Ground-state phase diagram of the 3-state Potts model on the Shastry–Sutherland lattice

The infinite Shastry–Sutherland lattice has sites (1,−2), (−2,−1), (2,1), (−1,2), repeated with periods (6,0) and (0,6), with metric R² = x² + y². Each site has one of 3 colours s, and H = Σ J δ(sᵢ, sⱼ), counting each pair once, with couplings labelled by symmetry class.

class | R² | example | pairs per site
1 | 8 | (4,−1) to (2,1) | 1/2
2 | 10 | (2,1) to (−1,2) | 2
3 | 20 | (−2,−1) to (2,1) | 1

Bound the ground-state energy per site, E₀, for all real J₁, J₂ and J₃.

With spatial averages P = ⟨δ(sᵢ, sⱼ)⟩, the energy per site is E = (1/2)J₁P₁ + 2J₂P₂ + J₃P₃. An inequality that holds in every state of a small cluster can be averaged over all the cluster's symmetry images. That makes it a linear constraint on these moments in any configuration, periodic or not. Below, a, b, c, … are the values on a cluster's sites, in order, and brackets give the classes of their pairs.

On the right triangle a (1,−2), b (2,1), c (−1,2) [ab, bc in class 2; ac in 3], weights 1, −1, 1 give ⟨Σ N²⟩ = 3 − 4P₂ + 2P₃ ≥ 1, or L₁ = 1 − 2P₂ + P₃ ≥ 0. Here N is the total weight of the sites of one colour, and 3 integers with a given sum have the least Σ N² when as equal as possible.
On the triangle a (2,1), b (−1,2), c (1,4) [bc in 1; ab, ac in 2], weights −1, 1, 1 give ⟨Σ N²⟩ = 3 + 2P₁ − 4P₂ ≥ 1, or L₂ = 1 + P₁ − 2P₂ ≥ 0.
On the square a (1,−2), b (−2,−1), c (2,1), d (−1,2) [ab, ac, bd, cd in 2; ad, bc in 3], unit weights give ⟨Σ N²⟩ = 4 + 8P₂ + 4P₃ ≥ 4+1+1, or L₃ = −1 + 4P₂ + 2P₃ ≥ 0.
On a (1,−2), b (−4,1), c (2,1), d (−1,2), e (1,4) [de in 1; ac, bd, cd, ce in 2; ad in 3; ab, be in a further class 5, with R² = 34; ae, bc in a further class 6, with R² = 36], weights −1, 1, 1, 2, 1 give ⟨Σ N²⟩ = 8 + 4P₁ + 8P₂ − 4P₃ ≥ 4+1+1, or L₄ = 1 + 2P₁ + 4P₂ − 2P₃ ≥ 0.

These, with the obvious P₁ ≥ 0, 1 − P₁ ≥ 0, P₂ ≥ 0, P₃ ≥ 0 and 1 − P₃ ≥ 0, enclose a polytope with 11 vertices. As E is linear, its least value at a vertex bounds E₀ from below.

vertex | k with Lₖ = 0 | P₁ | P₂ | P₃ | E
I | 1, 2 | 1 | 1 | 1 | (J₁ + 4J₂ + 2J₃)/2
II | – | 1 | 0 | 1 | (J₁ + 2J₃)/2
III | 1, 2 | 0 | 1/2 | 0 | J₂
IV | 3 | 0 | 1/4 | 0 | J₂/2
V | 1 | 1 | 1/2 | 0 | (J₁ + 2J₂)/2
VI | 3 | 1 | 1/4 | 0 | (J₁ + J₂)/2
VII | 3 | 1 | 0 | 1/2 | (J₁ + J₃)/2
VIII | 4 | 1/2 | 0 | 1 | (J₁ + 4J₃)/4
IX | 2 | 0 | 1/2 | 1 | J₂ + J₃
X | 4 | 0 | 1/4 | 1 | (J₂ + 2J₃)/2
XI | 3, 4 | 0 | 0 | 1/2 | J₃/2

Periodic structures realize these:
I: colour 1 everywhere.
II: colour 1 where x ≡ 0 mod 2; otherwise colour 2 (4-site cell).
III: colour 1 where y ≡ 1 mod 3; otherwise colour 2 (4-site cell).
IV: colour 1 where x ≡ 5 mod 6; colour 2 for 4; otherwise colour 3 (4-site cell).
V: colour 1 where x + y ≡ 1 mod 4; otherwise colour 2 (8-site cell).
VI: colour 1 where x + y ≡ 3 mod 12; colour 2 for 1, 5; otherwise colour 3 (8-site cell).
VII: colour 1 where x + y ≡ 1, 5 mod 12; colour 2 for 7, 11; otherwise colour 3 (8-site cell).
VIII: colour 1 where x + y ≡ 1, 11 mod 12; colour 2 for 5, 7; otherwise colour 3 (8-site cell).
IX: colour 1 where 3x − y ≡ 1, 11 mod 12; otherwise colour 2 (8-site cell).
X: colour 1 at (5,2), (1,4); colour 2 at (−2,−1), (2,1); otherwise colour 3, with periods (6,6), (6,−6) (8-site cell).
XI: colour 1 where y ≡ 1, 5 mod 9; colour 2 for 2, 7; otherwise colour 3 (12-site cell).

As all 11 are realized, the bound is always exact. A realized vertex is a ground state wherever no adjacent vertex (in brackets) is lower, for example:
V: J₂ + J₃ ≥ 0 (I), J₁ ≤ 0 (III), J₂ ≤ 0 (VI).
VI: J₁ ≤ 0 (IV), J₂ ≥ 0 (V), J₃ ≥ J₂ (VII).
VII: J₃ ≥ 0 (II), J₂ ≥ J₃ (VI), J₁ ≤ 0 (XI).
VIII: J₁ ≥ 0 (II), 2J₂ ≥ J₁ (X), J₁ + 2J₃ ≤ 0 (XI).
IX: J₁ + 2J₂ ≥ 0 (I), J₃ ≤ 0 (III), J₂ ≤ 0 (X).
X: J₁ ≥ 2J₂ (VIII), J₂ ≥ 0 (IX), J₂ + J₃ ≤ 0 (XI).
XI: J₂ ≥ J₃ (IV), J₁ ≥ 0 (VII), J₁ + 2J₃ ≥ 0 (VIII), J₂ + J₃ ≥ 0 (X).

The last table starts from the box in which each moment has its own range, and admits the Lₖ by cluster size. It counts the region's vertices and those that a structure realizes. The searches whose results were kept took 0.2 s.

inequalities | vertices | realized | relative volume
none | 8 | 2 | 1.68
up to 3 sites | 8 | 5 | 1.12
up to 4 sites | 10 | 9 | 1.02
up to 5 sites | 11 | 11 | 1.00